Frustrating spins 1 on a singly bridged pair of tetrahedra

All 8 sites have spin s = 1. H = Σ J Sᵢ·Sⱼ over 13 bonds:
J = 2 on 4–5
J = 1 on 1–3, 2–3, 3–4, 5–6, 5–7, 5–8
J = x on 1–2, 1–4, 2–4, 6–7, 6–8, 7–8
As x rises from 0, bound the first point x* at which the ground state's total spin changes.

Bounds are rounded outwards (lower ones down, upper ones up), and the intercepts and slopes of the states' lines are rounded up. Percentages come from the printed bounds.

Write H = A + xB. For x ≤ 0, Lieb–Mattis applies to the sublattices {1,2,4,6,7,8} and {3,5}, of spins 6×1 = 6 and 2×1 = 2, so S = 4. Let E be the lowest energy with S = 4, and F that of the other 8 sectors. Certified diagonalization (<0.1 s) gives, at x = 0:
S | multiplets | energy ≥ | slope ⟨B⟩ ≤
0 | 91 | −7.791 | 1.160
1 | 232 | −8.660 | 4.113
2 | 280 | −9.374 | 4.151
3 | 238 | −9.808 | 4.985
4 | 154 | −10.201 | 5.789
5 | 76 | −7.418 | 5.716
6 | 28 | −3.715 | 5.566
7 | 7 | 1.298 | 5.579
The one sector left out has energy ≥ 7.999.

Split B into solvable pieces, with S(…) summing spins:
  0.5 S(1,2,4)² ≥ 0
  0.5 S(6,7,8)² ≥ 0
Subtract the squares' s(s+1) terms, 3×2 = 6. So B ≥ −6. By Weyl, F ≥ −9.808 − 6x while E's state at x = 0 gives E ≤ −10.2 + 5.789x, so x* ≥ 0.392/11.789 ≥ 0.0332.

E and F are concave, so they lie above their chords and below their states' lines ⟨A⟩ + x⟨B⟩. The spin holds while one of E's lines is under F's chords, and has changed once one of F's lines is under E's chords. A coarse scan first finds the spin changed at x = 0.5, so start there.
x = 0.5: E ≥ −7.341 with line −10.155 + 5.631x, and F ≥ −8.479 (S = 0) with line −7.092 − 2.771x.
  −10.2 + 5.789x minus F's chord is −0.392 at 0 and 1.1735 at 0.5, so x* ≥ 0.5×0.392/1.5655 ≥ 0.12.
  −7.092 − 2.771x minus E's chord is 3.109 at 0 and −1.1365 at 0.5, so x* ≤ 0.5×3.109/4.2455 ≤ 0.37.
x = 0.2: E ≥ −9.048 with line −10.195 + 5.741x, and F ≥ −8.854 (S = 3) with line −9.759 + 4.531x.
  [0, 0.2] is safe: at worst, at 0.2, −9.046 < −8.854.
  −10.195 + 5.741x minus F's chord is −0.1928 at 0.2 and 1.1545 at 0.5, so x* ≥ 0.2 + 0.3×0.1928/1.3473 ≥ 0.24.
x = 0.3: E ≥ −8.475 with line −10.187 + 5.71x, and F ≥ −8.465 (S = 3) with line −9.239 + 2.582x.
  [0.2, 0.3] is safe: at worst, at 0.3, −8.474 < −8.465.
  −10.187 + 5.71x minus F's chord is −0.009 at 0.3 and 1.147 at 0.5, so x* ≥ 0.3 + 0.2×0.009/1.156 ≥ 0.3015.
  −9.239 + 2.582x minus E's chord is 0.0106 at 0.3 and −0.607 at 0.5, so x* ≤ 0.3 + 0.2×0.0106/0.6176 ≤ 0.3035.
x = 0.304: E ≥ −8.4521 with line −10.1874 + 5.7087x, and F ≥ −8.4544 (S = 3) with line −9.2385 + 2.5796x.
  −10.1874 + 5.7087x minus F's chord is −0.00979 at 0.3 and 0.0024448 at 0.304, so x* ≥ 0.3 + 0.004×0.00979/0.0122348 ≥ 0.3032.
  −9.2385 + 2.5796x minus E's chord is 0.01038 at 0.3 and −0.0022016 at 0.304, so x* ≤ 0.3 + 0.004×0.01038/0.0125816 ≤ 0.3034.

So 0.3032 ≤ x* ≤ 0.3034. The width is 0.066% of the lower end, and Weyl's bound reached 11% of that end. To first order in x, S = 3 would cross at (−9.808 + 10.201)/(5.789 − 4.985) ≈ 0.489. Classical spins start to cant near 0.333. Further diagonalization finds a ground state with S = 3 at x = 0.304; S = 0 at x = 0.5, 1 and 1.5; S = 0 or 1 (tied to rounding) at x = 2; S = 0 at x = 3, 5 and 10.